A random-field ferromagnet on the honeycomb lattice, repeating every 32 sites

The infinite honeycomb lattice consists of the integer points (x, y) with x − y not divisible by 3, with metric R² = x² + xy + y². Spins σ = ±1 have H = −Σ J σσ′ − Σ η σ, with bonds on the pairs at R² = 1. The couplings have periods (4,4) and (−4,8). A cell's sites are a (1,0), b (0,1), c (2,1), d (0,2), e (1,2), f (3,2), g (−1,3), h (1,3), i (2,3), j (4,3), k (−1,4), l (0,4), m (2,4), n (3,4), o (−2,5), p (0,5), q (1,5), r (3,5), s (−2,6), t (−1,6), u (1,6), v (2,6), w (−3,7), x (−1,7), y (0,7), z (2,7), A (−2,8), B (0,8), C (1,8), D (−1,9), F (1,9), G (0,10). Two letters name a bond, which may cross into the next cell. Unless listed, J = 1 and η = 0.

Sample 1: η = −1 on t, z, A; η = 1 on l, m, n, o, y, D; η = −2 on f; η = −3 on b, d, i, q, w, F; η = 3 on a, c, r, u.
Sample 2: η = −1 on c, i, o, z; η = 1 on k, w, D; η = −2 on e, f, g, l, y, F; η = 2 on m, n, s, u; η = −3 on q, t, A, B, C; η = 3 on a, h, p, v.
Sample 3: η = −1 on o, s, v, x, G; η = 1 on g, l, z, D; η = −2 on h, j, m, u, C; η = 2 on a, i, n, q, w; η = −3 on e.
Sample 4: η = −1 on g, j, l, q; η = 1 on m, n, s, t; η = −2 on f, p, z, C; η = 2 on B; η = −3 on a, b, u; η = 3 on i, o, w.

Bound each sample's ground-state energy per cell, E₀, over all configurations of the infinite lattice.

Per cell, E = −S + 2W, where S is the sum of the strengths |J| and |η|, and W is that sum over the broken (positive) terms. A path of bonds between opposite fields, written [a…b], must break a bond or an end's field. If such paths are weighted so that those through each term add to at most its strength, their total weight is at most W. Those tried here repeat no letter and have at most 6 terms.

Sample 1 has S = 89. Its shortest candidates have 3 terms ([aA], [ab], [aw], [br], [cA], [fD], [im], [mq], [oF], [qu]), and the best weights give W ≥ 8. Breaking ab, aw, br, fD, oF, qu, m, A in every cell (a single letter is a field) would pay for these, but gives [ced] no break. Allowing up to 4, 5 terms (31, 75 candidates) gives 13, 15.
The certificate puts weight 1 on [aw], [ab], [aA], [br], [fD], [mq], [oF], [qu], [ced], [lpq], [njw], [rvz], [imnr], [txyu], [yBCF]. So E₀ ≥ −89 + 2·15 = −59.
Setting σ = +1 only on a, c, m, n, r, u, v, x, y, A, B, D breaks ab, aw, br, ce, fD, im, jn, mq, qu, tx, vz, BC, l, o, A, so W = 15 and E₀ = −59. The shortest paths proved 53% of W.

Sample 2 has S = 102. Its shortest candidates have 3 terms ([BD], [aA], [cD], [eh], [fD], [gk], [hi], [hl], [im], [kl], [ko], [lp], [mq], [os], [pq], [pt], [qu], [st], [uy], [vz]), and the best weights give W ≥ 15. Breaking aA, eh, hl, lp, mq, os, pq, pt, qu, st, uy, vz, i, k, D in every cell would pay for these, but gives [fim] no break. Allowing up to 4, 5 terms (43, 109 candidates) gives 16, 18.
The certificate puts weight 1 on [aA], [eh], [gk], [hl], [im], [lp], [mq], [os], [pt], [pq], [qu], [st], [uy], [vz], [BD], [fih], [abdg], [wjGF]. So E₀ ≥ −102 + 2·18 = −66.
Setting σ = +1 only on a, b, j, m, n, r, s, u, v, w breaks aA, bd, im, jG, mq, os, qu, st, uy, vz, h, k, p, D, so W = 18 and E₀ = −66. The shortest paths proved 83% of W.

Sample 3 has S = 80. Its shortest candidates have 3 terms ([hi], [hl], [im], [jn], [jw], [mn], [mq], [qu], [sw], [vz], [zC]), and the best weights give W ≥ 9. Breaking hi, hl, jn, jw, qu, sw, m, z in every cell would pay for these, but gives [aAx] no break. Allowing up to 4, 5 terms (31, 73 candidates) gives 13, 14.
The certificate puts weight 1 on [hl], [hi], [jn], [jw], [mq], [mn], [qu], [sw], [zC], [aAx], [edg], [ifG], [CBD], [abrv]. So E₀ ≥ −80 + 2·14 = −52.
Setting σ = −1 on the whole cell breaks a, g, i, l, n, q, w, z, D, so W = 14 and E₀ = −52. The shortest paths proved 64% of W.

Sample 4 has S = 84. Its shortest candidates have 3 terms ([BC], [aw], [fi], [jn], [jw], [mq], [pt]), and the best weights give W ≥ 6. Breaking aw, fi, mq, pt, BC, j in every cell would pay for these, but gives [brn] no break. Allowing up to 4, 5 terms (27, 66 candidates) gives 11, 13.
The certificate puts weight 1 on [aw], [fi], [mq], [BC], [brn], [gko], [ihl], [oFC], [pts], [uyB], [aAxt], [fGjw], [imnj]. So E₀ ≥ −84 + 2·13 = −58.
Setting σ = +1 only on i, m, n, o, s, w breaks aw, fi, hi, jn, jw, ko, mq, nr, oF, st, t, B, so W = 13 and E₀ = −58. The shortest paths proved 46% of W.

All this took 0.2 s, with the cell's paths already listed.